Size consistency of a 2-RDM bound: 5 electrons in 4 orbitals of the ketenyl radical with its C2–O bond stretched to 1.70 Å, far from 3 electrons in 4 orbitals of the radical cation of alane with its Al–H4 bond stretched to 2.70 Å

A. The ketenyl radical (C₂HO, SMILES [CH]=C=O, with its heavy atoms numbered from the left), with its C2–O bond stretched from 1.18 to 1.70 Å. We keep 5 electrons in 4 delocalized ROHF/cc-pVDZ orbitals of the doublet, named by their main parts, and freeze the other 16. Filled in the mean field: 1 = s(O) + σ(C2–O), 2 = s(O) − σ(C2–O). Half filled: 3 = p(O). Empty: 4 = σ*(C2–O).

B. AlH₃⁺, the radical cation of alane (SMILES [AlH3]), with its Al–H4 bond stretched from 1.60 to 2.70 Å. Bond lengths in Å: Al–H2 1.60. We keep 3 electrons in 4 atom-centred combinations of ROHF/6-31G orbitals of the doublet, and freeze the other 12. They are 5 = sp(Al→H2), 6 = s(H2), 7 = s(H4), 8 = p(Al).

H = Σ h_pq E_pq + ½ Σ (pq|rs)(E_pq E_rs − δ_qr E_ps), where E_pq = a_p†a_q + b_p†b_q, and a and b annihilate up and down electrons. Our bounds are for this finite model, defined by these rounded integrals, with h_pq = h_qp, (pq|rs) = (qp|rs) = (rs|pq) and all others zero. All energies are in millihartree.
h11 = −3848, h22 = −2907, h33 = −3161, h44 = −2438, h55 = −1074, h66 = −1218, h77 = −1062, h88 = −917, h12 = −92, h14 = 313, h24 = −499, h56 = −261, h57 = −31, h67 = 19
(11|11) = 766, (11|22) = 616, (11|33) = 751, (11|44) = 601, (22|22) = 596, (22|33) = 581, (22|44) = 588, (33|33) = 801, (33|44) = 561, (44|44) = 646, (55|55) = 412, (55|66) = 355, (55|77) = 190, (55|88) = 313, (66|66) = 803, (66|77) = 145, (66|88) = 248, (77|77) = 594, (77|88) = 184, (88|88) = 312
(12|12) = 124, (13|13) = 148, (14|14) = 88, (23|23) = 30, (24|24) = 179, (34|34) = 26, (56|56) = 10, (57|57) = 2, (58|58) = 47, (68|68) = 2, (78|78) = 2
(11|12) = 37, (11|14) = −101, (11|24) = 165, (22|12) = 8, (22|14) = −25, (22|24) = 56, (33|12) = 61, (33|14) = −96, (33|24) = 169, (44|12) = −54, (44|14) = −58, (44|24) = 4, (55|56) = 17, (55|57) = 2, (55|67) = −4, (66|56) = 1, (66|57) = −5, (66|67) = −8, (77|56) = −4, (77|57) = 2, (77|67) = 3, (88|56) = 4, (88|57) = 1, (88|67) = −1
(12|14) = 49, (12|24) = 82, (13|23) = 28, (13|34) = −30, (14|24) = −48, (23|34) = 14, (56|57) = −1, (56|67) = −1, (58|68) = 2, (58|78) = 2

A and B are so far apart that they don't interact, but we treat them as one system, so N = 8. Does the error of a lower bound add over the two, and how cheaply can we bound the energy E of the lowest triplet to within 0.1, using no density matrix that covers a whole molecule? The variational 2-RDM (two-electron reduced density matrix) lower bound, or bootstrap, is a semidefinite program. Its unknowns are the one- and two-body moments (expectation values), and it minimizes ⟨H⟩ under conditions that the true state meets. The moments that it finds, the minimizer, need not be those of any state. They can be taken real, and averaged over spin rotations, the changes of orbitals' signs that leave H unchanged and a common phase of A's orbitals. For an open shell, averaging over rotations makes the program smaller but the bound weaker. We start with the sum rules ⟨N⟩ = 8, ⟨E_pq N⟩ = 8⟨E_pq⟩ and ⟨S²⟩ = 2, and with ⟨O†O⟩ ≥ 0 for every O that removes two electrons (the P condition), adds two (Q) or moves one (G). At each step we try further conditions, going on to larger ones, up to a limit, if none gains much. We shortlist them by their results, and from that list keep the cheapest that meets the target, or else the cheapest that gains at least two thirds as much as the best.

For orbital 1, say, α1 = a1†a1, β1 = b1†b1, α1′ = 1 − α1, n1 = E11, q1 = n1 − 1, S1 is its spin, and z1, s1 and d1 project on zero, single and double occupation. A configuration lists the number of electrons in each orbital. The upper bound comes from a trial state, here the lowest triplet eigenvector, at −13707.409. Its main configurations, with their weights rounded down, are 22101110 59.1%, 22100210 18.8%, 22102010 17.5%, 20121110 1.9%, 20120210 0.62%, 20122010 0.57%. Numbers are computed in floating point unless they are called proved. Proved bounds are rounded outwards. Unproved energies and gains can be off by 1 in their last digit, as we round them so that they add up. Working uses the printed numbers, an expectation value given without working uses the unrounded moments, and a 0 may be a small number rounded.

The best way to share the electrons is A with 5 electrons and spin ½, at −10648.582, and B with 3 electrons and spin ½, at −3058.827. On each alone, P, Q and G leave gaps of 1.456 and 0.081, which add up to 1.537. H has no terms that link A and B, so equally good minimizers can differ in the moments that do, and a difference or violation there may cost no energy.

Step 1. P, Q and G give −13710.611, which leaves a gap of 3.202. We show a few of the moments, rounded, in units of 10⁻⁴. We mostly pick ones that differ a lot from the trial state's, or that a test below depends on.
moment | meaning | trial state | minimizer
d4 | σ*(C2–O) of A doubly occupied | 354 | 381
z2 | orbital 2 empty | 316 | 357
S2·S3 | spin correlation of orbital 2 and p(O) of A | −14 | 141
S3·S4 | spin correlation of p(O) of A and σ*(C2–O) of A | −35 | 105
S5·S7 | spin correlation of sp(Al→H2) of B and s(H4) of B | −25 | −131
E41² | a pair from orbital 1 to σ*(C2–O) of A | −634 | −840
E42² | a pair from orbital 2 to σ*(C2–O) of A | −3482 | −3616
Against the trial state, the minimizer changes the terms of H that move no electrons by +2.68. Among the others, it saves most on moving a pair from orbital 2 to σ*(C2–O) of A (−2.40), then a pair from orbital 1 to σ*(C2–O) of A (−1.81), then an electron from orbital 1 to σ*(C2–O) of A (−1.49).

From the trial state to the minimizer, A's mean number of electrons goes 5.0000 → 4.9905, its variance 0.0000 → 0.0005 and its squared spin 0.7500 → 0.8012. A's energy changes by +0.100, and B's by −3.302.

To find the numbered tests, we scan thousands of simple inequalities at the minimizer, and pick a few that it breaks, favouring short ones with a large estimated gain.

(1) X = α3 + β4 − α4 takes integer values, so X(X − 1) ≥ 0.
⟨½X(X − 1)⟩ = ⟨α4 − α3α4 + α3β4 − α4β4⟩ = 399 − 239 + 169 − 381 = −52, which is impossible. The trial state gives 54. Mixing in 52/106 ≈ 49% of the trial state would repair it, so alone it can close at most that much of the gap.

(2) The spin of p(O) of A can couple to orbital 2 only while that holds one electron, and S2·S3 is −¾ in a singlet and ¼ in a triplet. So S2·S3 ≤ ¼ s2.
⟨¼ s2 − S2·S3⟩ = ¼(70) − 141 = −123.5, which is impossible. The trial state gives 33.

Erdahl's T1 condition is ⟨O†O + OO†⟩ ≥ 0 for any sum O of products of three annihilators. The three-body terms cancel. T2 is like T1, but for products of a creator followed by two annihilators. T2′ extends T2 by letting each of its two squares add its own single annihilators, on any of the same orbitals, to O. Braces limit O to some orbitals. Three sets in braces give the orbitals for each of O's three factors. Doublet or quartet limits O to that spin. We can ask that a few orbitals have a positive reduced density matrix, with only the electron numbers and spins that the other orbitals can complete. Its higher moments are new unknowns, shared with any other condition on those orbitals. The Brillouin conditions are ⟨[H, E_pq]⟩ = 0, which holds in any eigenstate.
A condition's cost is its number of Lagrange multipliers: one for an equation or inequality, and r(r + 1)/2 for each spin block with r rows, which makes 6304 for P, Q and G. Its least eigenvalue is that of its matrix at the current minimizer, in the moments' units, with a row for each distinct product of operators. Its gain is the rise in the bound when we add it and solve again. A density matrix has a row for each allowed state. Higher moments are chosen to make the least eigenvalue as large as possible, even where kept conditions share them.
We usually include T1 or T2 on one whole molecule, drawn at random. To search for good orbitals for another condition, we estimate the gains of many choices, solve with up to three of the most promising, and list the best. Other candidates may just take the orbitals of a numbered test. In all we solve with 13 conditions, and list 10.
condition | cost | least eigenvalue | gain
(1) alone | 1 | – | 0.235
density matrix of {3,4} | 15 | −48 | 0.376
Brillouin conditions | 28 | – | 0.000
(2) for every choice of orbitals | 56 | – | 0.592
density matrices of {1,3,4} and {2,3,4} | 210 | −19 | 2.102
T2′ on {1,2,4}†{3}{2,4} | 231 | −232 | 1.946
quartet T2 on {5,6,7}†{4,6,7,8}{5,6,7,8} | 465 | −97 | 0.095
T2 on {1,2,4}†{3,4}{1,2,3} | 681 | −229 | 2.509
T1 on {1,2,3,4,7} | 875 | −214 | 2.397
T2 on {1,2,3,4} | 2380 | −247 | 2.725
Nothing comes from the Brillouin conditions, since P, Q and G are the same in any orbitals, so that no rotation of the minimizer can lower its energy. We keep the density matrices of {1,3,4} and {2,3,4}, and the gap falls to 1.100.

Step 2.
moment | meaning | trial state | minimizer
z2 | orbital 2 empty | 316 | 324
q7n8 | excess electrons in s(H4) of B times electrons in p(Al) of B | 0 | −23
S2·S7 | spin correlation of orbital 2 and s(H4) of B | 10 | 99
S5·S7 | spin correlation of sp(Al→H2) of B and s(H4) of B | −25 | −145
E41 | an electron from orbital 1 to σ*(C2–O) of A | −62 | −20

A's mean number of electrons goes 5.0000 → 4.9953, its variance 0.0000 → 0.0001 and its squared spin 0.7500 → 0.7480. A's energy changes by +0.69587, and B's by −1.79539.

(3) The spin of s(H4) of B can couple to orbital 2 only while that holds one electron. So S2·S7 ≤ ¼ s2.
⟨¼ s2 − S2·S7⟩ = ¼(70) − 99 = −81.5, which is impossible. The trial state gives 8.3.

(4) X = q5 + q6 + q7 + n8, the electrons in molecule B less 3, takes integer values, so X² ≥ X.
⟨X⟩ = ⟨q5 + q6 + q7 + n8⟩ = −134 + 136 + 0 + 45 = 47
⟨X²⟩ = ⟨3 + n8 − s5 − s6 − s7 + 2 d8 + 2 q5q6 + 2 q5q7 + 2 q5n8 + 2 q6q7 + 2 q6n8 + 2 q7n8⟩ = 30000 + 45 − 6177 − 6197 − 9953 + 2(17) + 2(−3778) + 2(−21) + 2(−28) + 2(−5) + 2(−22) + 2(−23) = −2
⟨½X(X − 1)⟩ = ½(−2) − ½(47) = −24.5, which is impossible. The trial state gives 0.

(5) X = α5 + α6 + α7 − β5 − β6 takes integer values, so X(X − 1) ≥ 0.
⟨½X(X − 1)⟩ = ⟨β5 + β6 − α5β5 + α5α6 − β5α6 − α5β6 + β5β6 + α5α7 − β5α7 − α6β6 + α6α7 − β6α7⟩ = 4933 + 5068 − 1844 + 15 − 3097 − 3097 + 15 + 2413 − 2509 − 1970 + 2537 − 2528 = −64, which is impossible. The trial state gives 16.9. So alone it can close at most 64/80.9 ≈ 79% of the gap.

We solve with 15 conditions, and list 11.
condition | cost | least eigenvalue | gain
(4) alone | 1 | – | 0.481
(5) alone | 1 | – | 0.015
(3) for every choice of orbitals | 56 | – | 0.006
density matrix of {5,6,7} | 105 | −5.0 | 0.340
density matrices of {1,2,4} and {5,6,7} | 210 | −5.0 | 0.854
T1 on {5,6,7,8} | 220 | −36 | 0.472
T2′ on {5,6,7}†{7}{5,6,7} | 252 | −79 | 0.152
T2 on {2,5,6,7}†{5,6,7}{5,6,7} | 744 | −79 | 0.255
quartet T2 on {5,6,7,8}†{4,6,7,8}{5,6,7,8} | 820 | −79 | 0.125
T1 on {1,2,3,4,7} | 875 | −100 | 0.477
T2 on {1,2,3,4} | 2380 | −26 | 0.720
We keep the density matrices of {1,2,4} and {5,6,7}, and the gap falls to 0.246.

Step 3. The unit is now 10⁻⁵.
moment | meaning | trial state | minimizer
S2·S7 | spin correlation of orbital 2 and s(H4) of B | 99 | 897
S3·S7 | spin correlation of p(O) of A and s(H4) of B | 24722 | 22993
S4·S7 | spin correlation of σ*(C2–O) of A and s(H4) of B | 76 | 940
E41 | an electron from orbital 1 to σ*(C2–O) of A | −617 | −567
E41² | a pair from orbital 1 to σ*(C2–O) of A | −6343 | −6585

A's mean number of electrons goes 5.0000 → 4.9993, its variance 0.0000 → 0.0001 and its squared spin 0.7500 → 0.7529. A's energy changes by +0.0606, and B's by −0.3063.

(6) This tests the spins and occupations of orbital 2, σ*(C2–O) of A and s(H4) of B with the T2 operators u = a7†a2a4, v = b7†a2b4 and w = b7†b2a4, writing (u,v) for ⟨u†v + vu†⟩.
(u,u) = ⟨α2α4α7′ + α2′α4′α7⟩ = ⟨α4 − α2′α4 + α2′α7 − α4α7⟩ = 3839 − 3392 + 1484 − 2247 = −316, which is already impossible
(v,v) = ⟨α2β4β7′ + α2′β4′β7⟩ = ⟨β4 − α2′β4 + α2′β7 − β4β7⟩ = 3839 − 3458 + 2082 − 2247 = 216
(w,w) = ⟨β2α4β7′ + β2′α4′β7⟩ = ⟨α4 − β2′α4 + β2′β7 − α4β7⟩ = 3839 − 3458 + 1484 − 1620 = 245
(u,v) = ⟨a4†b7†b4a7⟩ = −627
(u,w) = ⟨a2†b7†b2a7⟩ = −598
(v,w) = ⟨−a2†b4†b2a4⟩ = 66
For O = 2u + v + w, (O,O) = 4(−316) + 216 + 245 + 4(−627) + 4(−598) + 2(66) = −5571, which is impossible. The trial state gives 1116.

We solve with 11 conditions, and list 8.
condition | cost | least eigenvalue | gain
T2 on {7}†{2}{4} | 4 | −929 | 0.000
T2 on {1,2,4}†{3}{1,2,4} | 216 | −125 | 0.176
T1 on {5,6,7,8} | 220 | −27 | 0.090
quartet T2 on {6,8}†{5,6,8}{1,2,6,7,8} | 300 | −39 | 0.003
density matrices of {1,2,8}, {5,6,8} and {5,7,8} | 315 | −4.0 | 0.066
T2′ on {1,2,4}†{3}{1,2,4} | 396 | −129 | 0.179
T2 on {5,6,7,8} | 2380 | −41 | 0.023
T2 on {1,2,3,4} | 2380 | −129 | 0.184
We keep T2 on {1,2,4}†{3}{1,2,4}, and the gap falls to 0.070.

In place of our additions, the density matrices of {1,2,3,4} and {5,6,7,8} would treat each molecule exactly, cost 1886 and leave 0.000. Since H conserves A's number of electrons, we could also fix it with further sum rules, and take the least of the bounds for all possible numbers. For those nearest the trial state's, P, Q and G alone then give −13303.165 for 4, −13709.631 for 5 and −12909.059 for 6.

Our three additions cost 636, and meet the target. Leaving out each addition in turn would lose 0.100, 0.419 and 0.176. For comparison, P, Q and G would leave 0.556 with all of T1 at a cost of 15792, or 0.000 with all of T2′ at a cost of 164856.

For the member of the multiplet with Sz = S, which S₊ annihilates, instead of the average over rotations, P, Q and G alone would cost 18200 and leave an energy gap of 0.474.

For the conditions that we kept, the Lagrange multipliers write H as a constant plus terms with nonnegative expectation values (a sum-of-squares certificate, too long to print). Rounding them and the trial state, checking in exact arithmetic and rounding the result outwards proves −13707.479 ≤ E ≤ −13707.408.
Evaluating the certificate in the trial state shows where the remaining gap is, rounded so as to add up: 0.007 in P, 0.037 in Q, 0.022 in G, 0.001 in the density matrices of {1,2,4} and {5,6,7} and 0.003 in T2 on {1,2,4}†{3}{1,2,4}. The other condition has under 0.001.